Stability against breakup of a biexciton with hole masses 10 and 1 and electron mass 10

Four point charges move in continuous three-dimensional space, with H = Σ pᵢ²/2mᵢ + Σᵢ<ⱼ qᵢqⱼ/rᵢⱼ and ħ = 1. Particles 1 to 4 have charges +1, −1, −1, +1 and masses 10, 10, 10, 1. E is the bottom of the spectrum, at zero total momentum, with identical particles symmetric in space. Labels such as 12 name groups of particles. Is there a bound state, and by how much?

All bounds are rounded outwards (lower ones down, upper ones up), with T and the required −V rounded up. Percentages come from the printed numbers and, except the first trial function's, are rounded down.

By the HVZ theorem the continuum starts at the lowest breakup into two fragments. A trial energy proves binding only against lower bounds on those. A fragment with no attraction counts as 0, and a pair with attraction −g/r and ν = 1/mᵢ + 1/mⱼ has −g²/(2ν). Triples are bounded below by a verified local energy (Barta) or by their pairs. Upper bounds come from Gaussians or from their own breakups. Rounded outwards:
12, 13: g = 1, ν = 0.2, energy −2.5
24, 34: g = 1, ν = 1.1, energy [−0.4546, −0.4545]
123: [−2.6438, −2.6200], at least 4.8% below its pair 12
124, 134: [−2.5041, −2.5000], not shown to be below its pair 12
234: [−0.5033, −0.5017], at least 10% below its pair 24

The breakups, up to symmetry, are:
fragments | their charges | energy
12 + 34 | 0, 0 | [−2.9546, −2.9545]
123 + 4 | −1, +1 | [−2.6438, −2.6200]
124 + 3 | +1, −1 | [−2.5041, −2.5000]
234 + 1 | −1, +1 | [−0.5033, −0.5017]
14 + 23 | +2, −2 | 0
The lowest is 12 + 34.

A first trial function is exp(−Σ aᵢⱼrᵢⱼ²), with a₁₂ = a₁₃ = 3.0, a₂₄ = a₃₄ = 0.11 and the rest zero. Its kinetic energy is (3/2)Σaν ≈ (3/2)(2 × 3.0 × 0.2 + 2 × 0.11 × 1.1) ≈ 2.16. Each ⟨1/r⟩ is √(8/(πΩ)), where Ω is the pair's resistance in a network of conductances aᵢⱼ: Ω₁₂ = Ω₁₃ = 0.3274, Ω₁₄ = 4.712, Ω₂₃ = 0.6431, Ω₂₄ = Ω₃₄ = 4.706. The potential energy is −2 × 2.789 + 0.7351 + 1.990 − 2 × 0.7356 ≈ −4.32. The total, about −2.16, is 27% short of −2.9546.

Sums of such Gaussians, symmetrized and with every aᵢⱼ locally optimized as a random search adds terms, under a growing cap on their widths, give in ball arithmetic the upper bounds U. Margins are relative, and rounded down.
Gaussians | U | margin below −2.9546 | seconds
1 | −2.57 | −13.1% | 0.03
3 | −2.91 | −1.51% | 0.08
8 | −3.04 | 2.89% | 0.3
20 | −3.0722 | 3.98% | 1.0
60 | −3.0791 | 4.21% | 2.5
200 | −3.0796 | 4.23% | 12

U first passes −2.9546 with eight Gaussians. The system is bound, by at least 0.125. A separate splitting of H into triples gives E ≥ −3.420, so the binding energy is at most 0.466.

In the last trial state (⟨1/r⟩ is rounded so as to raise the energy, and ⟨r⟩ is uncertified):
pairs | qᵢqⱼ | ⟨1/r⟩ | ⟨r⟩ | ⟨r⟩ of the pair alone
12, 13 | −1 | 3.4193 | 0.540 | 0.300
14 | +1 | 0.78613 | 1.76 | –
23 | +1 | 1.5906 | 0.833 | –
24, 34 | −1 | 0.84857 | 1.71 | 1.65
Its potential energy is thus V ≤ −6.1590, and its kinetic energy is found to be T ≤ 12.878/m₁ + 6.8683/m₂ + 6.8683/m₃ + 0.41827/m₄. For other masses the same state, best dilated, gives E ≤ −V²/(4T). That proves binding if it's below each breakup whose fragments don't have opposite charges, since a 1/r tail binds any that do. For example:
change | T | E ≤ | those breakups ≥ | verdict
m₁ × 0.8 | 3.4017 | −2.787 | −2.677 (12 + 34) | bound
m₁ × 1.25 | 2.8222 | −3.360 | −3.233 (12 + 34) | bound
m₂ × 0.8 | 3.2515 | −2.916 | −2.945 (13 + 24) | undecided
m₂ × 1.25 | 2.9424 | −3.222 | −3.233 (12 + 34) | undecided
m₄ × 0.8 | 3.1843 | −2.978 | −2.871 (12 + 34) | bound
m₄ × 1.25 | 2.9961 | −3.165 | −3.056 (12 + 34) | bound
m₂ and m₃ × 0.8 | 3.4232 | −2.770 | −2.667 (12 + 34) | bound
m₂ and m₃ × 1.25 | 2.8050 | −3.380 | −3.241 (12 + 34) | bound
At the original masses it's enough that −V ≥ 6.0332 > √(4 × 3.0798 × 2.9546). The repulsions add up to at most 2.377 and can only raise thresholds, so they could all be 5.2% stronger.

Suppose that only one level of the trial state's symmetry lay below ρ = −2.9546, which isn't proved. With the state's variance of 0.201 and ρ − U ≥ 0.125, Temple's inequality would give E ≥ −3.079632 − 0.201/0.125 ≥ −4.69, no better than −3.420. A further calculation, which weights the residual by the inverse kinetic energy (Lehmann and Goerisch), would give −3.080524. Without the hypothesis, this shows only that some level lies between that value and ρ.